Ground state of 8 particles with the Coulomb repulsion 1/r in a 2D Mexican-hat trap

8 identical classical particles move in 2 dimensions, each with the energy U = ρ⁴/4 − ρ²/2 at distance ρ from the centre. Each of the 28 pairs adds v = 1/r, with r the straight-line distance. Enclose the lowest energy E₀ over all configurations.

Bounds are rounded outwards (lower ones down, upper ones up). Gaps come from the printed bounds.

The tangent in r² at r = 2.08 gives v ≥ 0.72115 − 0.055563r² (rounded outwards). As Σ_pairs r² ≤ 8 Σρ², each particle is left with U − 0.444504ρ² ≥ −0.89209, and E₀ ≥ 13.05. A regular 8-gon at ρ = 1.41 has the distances 1.079, 1.994, 2.605, 2.82. Unrounded, they give v = 0.926640, 0.501494, 0.383827, 0.354610, with U = −0.0059146, so E₀ ≤ 15.86682.

The best of 600 numerical descents (8 mirror lines), with its particles grouped by ρ, and with distances and energies from the unrounded positions:
particles | ρ | azimuths φ (°) | nearest r | ΣU | Σv within
8 | 1.413 | 0 45 90 135 180 225 270 315 | 1.081 | −0.01904 | 15.88568
The total, verified and rounded up, gives E₀ ≤ 15.86664.

Let K(x, x′) = Σ_m K_m(ρ, ρ′) cos m(φ − φ′). If each K_m is a positive semidefinite form in a few functions of ρ, then Σ_ij K, with i = j included, is a sum of squares. Subtracting it and sharing the one-body terms among the pairs gives E₀ ≥ 28 min [v − 2K(x, x′) + W(x) + W(x′)] with W = [U − K(x, x)]/7. With functions adapted to the trial configuration above, a semidefinite program picks K at sampled positions, and the minimum is then bounded rigorously on small cells, and far out by the growth of U. Its dual, the relaxed optimum, is a pair distribution that no configuration need have. The table gives its (uncertified) particle count and mean ρ. Gaps are relative to 8a|v′(a)| = 7.41, with a = 1.08 the median nearest distance.
functions for m = 0, 1, … | relaxed optimum | lower bound | gap | seconds
2 1 1 | 8 at 1.39 | 14.50 | 18% | 5.5
3 2 1 1 | 8 at 1.41 | 15.291 | 7.8% | 5.3
4 3 2 2 1 1 1 | 8 at 1.41 | 15.86587 | 0.010% | 7.3

A harmonic costs nothing on a thin ring where its own sum vanishes. On the trial's largest row, the unrounded angles give Σ_ij cos m(φ − φ′) = 0 for m = 1 to 6. Most of the best kernel's gap of 0.00077 is lost in passing from sampled positions to whole cells.

In all, 15.86587 ≤ E₀ ≤ 15.86664, a gap of 0.010% against the tangent's 38%.